Proving the ground-state spin of a seven-site cluster with 12 bonds as the repulsion varies

The seven sites have one orbital each, and the 12 bonds are 1–2–…–7, 1–7, 2–5, 3–6, 4–6, 4–7 and 5–7. The Hamiltonian is H = −t Σ hᵢⱼ + Σ εᵢnᵢ + U Σ nᵢ↑nᵢ↓, where hᵢⱼ = Σσ (c†ᵢσ cⱼσ + h.c.) hops along a bond. Here t = 1, so energies are in units of t. The site energy εᵢ is −2 on site 3, and 0 elsewhere.

E(S) is the finite model's lowest energy with four electrons and total spin S. Which spin is lowest at each point of 1 ≤ U ≤ 3?

Lower bounds are rounded down, intervals where the spin is proved are rounded inwards, and those that contain a crossing outwards. Percentages come from the printed intervals.

The one-electron levels are −3.994, −1.770, −1, 0.085, 1, 1.571 and 2.108, so four free electrons close a shell below a gap of 0.770. Values on a grid prove nothing in between, but each E is a minimum of functions linear in U, and so is concave. It therefore lies above the chord through any two lower bounds, between their points, and below the straight line ⟨H(U)⟩ of any one trial state, whose slope is that state's number of doubly occupied sites. The lower bounds below come from verified Cholesky factorizations (the numbers of multiplets are 196 for S = 0 and 210 for S = 1; 0.2 s in all), and the lines from the lowest state at each point, rounded upwards.

U | E(0) ≥ | line above E(0) | E(1) ≥ | line above E(1) | other spins ≥
1 | −10.5843 | −11.4576 + 0.8734U | −10.3208 | −10.7105 + 0.3899U | −6.6786
1.573 | −10.1110 | −11.3148 + 0.7654U | −10.1113 | −10.6495 + 0.3422U | −6.6786
1.6 | −10.0906 | −11.2875 + 0.7482U | −10.1021 | −10.6461 + 0.3401U | −6.6786
2 | −9.9270 | −10.5666 + 0.3199U | −9.9721 | −10.5932 + 0.3106U | −6.6786
3 | −9.6425 | −10.4029 + 0.2536U | −9.6937 | −10.4404 + 0.249U | −6.6786

The lines above E(1) from U = 2 and 3 meet at U ≈ 2.4805, at a height of −9.8228. The nearest rival chord, under E(0), is at −9.7903 there and clears both ends too, so S = 1 on that whole interval. Between U = 1 and 1.573, the chord under E(1) minus the line −11.4576 + 0.8734U above E(0) goes from 0.2634 to −0.0275582, which gives S = 0 from 1 up to 1.518. The points were chosen one at a time, each near the middle of a long stretch that was still open. Using every interval's chords and the lines from its two ends, they decide this much:

point added | proved | share of the range left open
1 and 3 | S = 0 on (1, 1.47); S = 1 on (2.78, 3) | 66%
2 | S = 0 on (1, 1.5); S = 1 on (1.88, 3) | 19%
1.6 | S = 0 on (1, 1.569); S = 1 on (1.577, 3) | 0.40%
1.573 | S = 0 on (1, 1.5718); S = 1 on (1.5726, 3) | 0.040%

The singlet and the triplet cross somewhere in 1.5718 ≤ U ≤ 1.5726. At U = 1.573 their lines' slopes are 0.7654 and 0.3422, so raising U favours the triplet.